Casimir inequalities for a spin-½ Heisenberg strip with two sites and two triangles per cell

Each cell n ∈ ℤ has spins aₙ and bₙ of length ½ (ħ = 1), and

H = Σₙ [aₙ·bₙ + aₙ·aₙ₊₁ + 2 (aₙ·bₙ₊₁ + bₙ·aₙ₊₁)].

Bound the ground-state energy per cell, e, in exact rationals by adding angular momenta.

Bounds and percentage ranges are rounded outwards (lower ends down, upper ends up), but a fraction's decimal after ≈ is rounded to the nearest. The gap and percentages come from the printed bounds.

Averaged over n, let x = ⟨aₙ·bₙ⟩, y = ⟨aₙ·aₙ₊₁⟩ and z = ⟨aₙ·bₙ₊₁ + bₙ·aₙ₊₁⟩/2, so that e = x + y + 4z. A block here is two groups of spins, with one coupling inside each and one between them. The pairs in a group of total length A add up to [A(A + 1) − Σs(s + 1)]/2, and groups of lengths A ≥ B have a scalar product in [−B(A + 1), AB]. A block's lowest level, averaged over its images under the lattice's symmetries, is a linear inequality on the means, and a linear program combines these.

Single bonds give x ≥ −3/4, y ≥ −3/4 and z ≥ −3/4, so e ≥ −3/4 − 3/4 − 3 = −9/2 = −4.5.

Blocks of three spins:
- (a₁ + b₁ + a₂)² ≥ 3/4 (spin ½ or more) puts its three pairs' sum at or above (3/4 − 3×3/4)/2, so x + y + z ≥ −3/4 (the last optimum had −9/4).
- b₂·(a₁ + a₃) ≥ −½×(1 + 1), so z ≥ −1/2 (was −3/4).
Then e = (x + y + z) + 3z ≥ −3/4 − 3/2 = −9/4 = −2.25. An optimal point is x = 1/4, y = −1/2, z = −1/2. Such blocks of four, five or six gain nothing in x, y and z alone.

Bring in the uncoupled p = ⟨aₙ·aₙ₊₂⟩, which must cancel in the end:
- With a₁ + a₂ + a₃ of length ½ or 3/2, 3 b₂·(a₁ + a₂ + a₃) + a₁·a₂ + a₁·a₃ + a₂·a₃ is at least −9/4 − 3/4 = −3 or −15/4 + 3/4 = −3, so 3x + 2y + 6z + p ≥ −3.
- a₂·(b₁ + a₃ + b₃) ≥ −½×(3/2 + 1), so y + 2z ≥ −5/4 (was −3/2).
- a₁·a₃ ≤ ½×½, so p ≤ 1/4.
Then e = (1/3)(3x + 2y + 6z + p) + (1/3)(y + 2z) + (4/3)z − (1/3)p ≥ −1 − 5/12 − 2/3 − 1/12 = −13/6 ≈ −2.1667. An optimal point is x = 1/12, y = −1/4, z = −1/2, p = 1/4.

Bring in the uncoupled q = ⟨bₙ·bₙ₊₁⟩, r = ⟨aₙ·bₙ₊₂ + bₙ·aₙ₊₂⟩/2 and t = ⟨bₙ·bₙ₊₂⟩, which must cancel in the end:
- With a₁ + b₁ + b₂ + a₃ + b₃ of length ½, 3/2 or 5/2, 3 a₂·(a₁ + b₁ + b₂ + a₃ + b₃) + a₁·b₁ + a₁·b₂ + a₁·a₃ + a₁·b₃ + b₁·b₂ + b₁·a₃ + b₁·b₃ + b₂·a₃ + b₂·b₃ + a₃·b₃ is at least −9/4 − 3/2 = −15/4, −15/4 + 0 = −15/4 or −21/4 + 5/2 = −11/4, so 5x + 6y + 8z + p + 2q + 2r + t ≥ −15/4.
- With a₂ + a₃ of length 0 or 1, (a₂ + a₃)·(b₁ + b₂ + b₃ + b₄) + 3 a₂·a₃ is at least 0 − 9/4 = −9/4 or −3 + 3/4 = −9/4, so 2x + 3y + 4z + 2r ≥ −9/4.
- With b₂ + a₃ + b₃ of length ½ or 3/2, −3 b₁·(b₂ + a₃ + b₃) + b₂·a₃ + b₂·b₃ + a₃·b₃ is at least −3/4 − 3/4 = −3/2 or −9/4 + 3/4 = −3/2, so x + z − 2q − 3r − 3t ≥ −3/2.
- (b₁ + a₂ + b₃)² ≥ 3/4 (spin ½ or more) puts its three pairs' sum at or above (3/4 − 3×3/4)/2, so 2z + t ≥ −3/4.
Then e = (1/17)(3x + 2y + 6z + p) + (2/17)(5x + 6y + 8z + p + 2q + 2r + t) + (1/17)(2x + 3y + 4z + 2r) + (2/17)(x + z − 2q − 3r − 3t) + (32/17)z + (4/17)(2z + t) − (3/17)p ≥ −3/17 − 15/34 − 9/68 − 3/17 − 16/17 − 3/17 − 3/68 = −71/34 ≈ −2.0882. An optimal point is x = −5/68, y = −1/68, z = −1/2, p = 1/4, q = 9/68, r = −1/34, t = 1/4.

All two-group blocks of up to six among seven consecutive spins (ordered a₁, b₁, a₂, …), with 10 unknowns, give e ≥ −2.0882 from 9 inequalities, a separate certificate that is not printed. The uncoupled p, q, r and t were picked with hindsight, by trying subsets of the means in this program's certificate.

From above, take products of blocks in which two groups at full length are coupled to their least total spin. The projection theorem gives the moments, and a bond between blocks has their product. Periods of 1, 2, 3 and 4 cells were searched.
- Single spins, repeated every cell: point a₁ up and b₁ down. Then x = −1/4, y = 1/4 and z = −1/4, so e ≤ −1.
- Pairs, repeated every cell: couple b₁ with a₂ to a singlet, so that ⟨b₁·a₂⟩ = −3/4. Then x = 0, y = 0 and z = (−3/4 + 0)/2 = −3/8, so e ≤ −3/2 = −1.5.
- Up to four spins: nothing lower was found.

Numerically, weighted clusters of 13 spins certify e ≥ −1.854 (2 s for the best cluster tried), and a matrix-product state of bond dimension 32 certifies e ≤ −1.792 (1 s). The gap between the rational bounds −2.0882 (from all two-group blocks) and −3/2 is 0.588, about 33% of |e| ≈ 1.792. By the numerical bounds, the rational lower bound's own error is 39 to 51% of that gap.

The matrix-product state has x = −0.0125, y = −0.0377, z = −0.4356, p = 0.1767, q = 0.0198, r = 0.0177 and t = 0.1768 (uncertified). Its excess over −71/34 is the sum of each inequality's slack times its multiplier:

inequality | slack | multiplier | product
3x + 2y + 6z + p ≥ −3 | 0.4502 | 1/17 | 0.0265
5x + 6y + 8z + p + 2q + 2r + t ≥ −15/4 | 0.4050 | 2/17 | 0.0476
2x + 3y + 4z + 2r ≥ −9/4 | 0.4049 | 1/17 | 0.0238
x + z − 2q − 3r − 3t ≥ −3/2 | 0.4288 | 2/17 | 0.0504
z ≥ −1/2 | 0.0644 | 32/17 | 0.1212
2z + t ≥ −3/4 | 0.0556 | 4/17 | 0.0131
p ≤ 1/4 | 0.0733 | 3/17 | 0.0129

These products, from the rounded means, add up to 0.2955.

With coupling J on the z bonds, e = x + y + 2Jz. Keep to coupled pairs. Other blocks then matter too:
- a₁·(b₁ + a₂) ≥ −½×(1 + 1), so x + y ≥ −1.

J | optimal x, y, z | e ≥
0 to 1/2 | −3/4, −1/4, 1/4 | −1 + (1/2)J
1/2 to 4 | 0, −1/4, −1/2 | −1/4 − J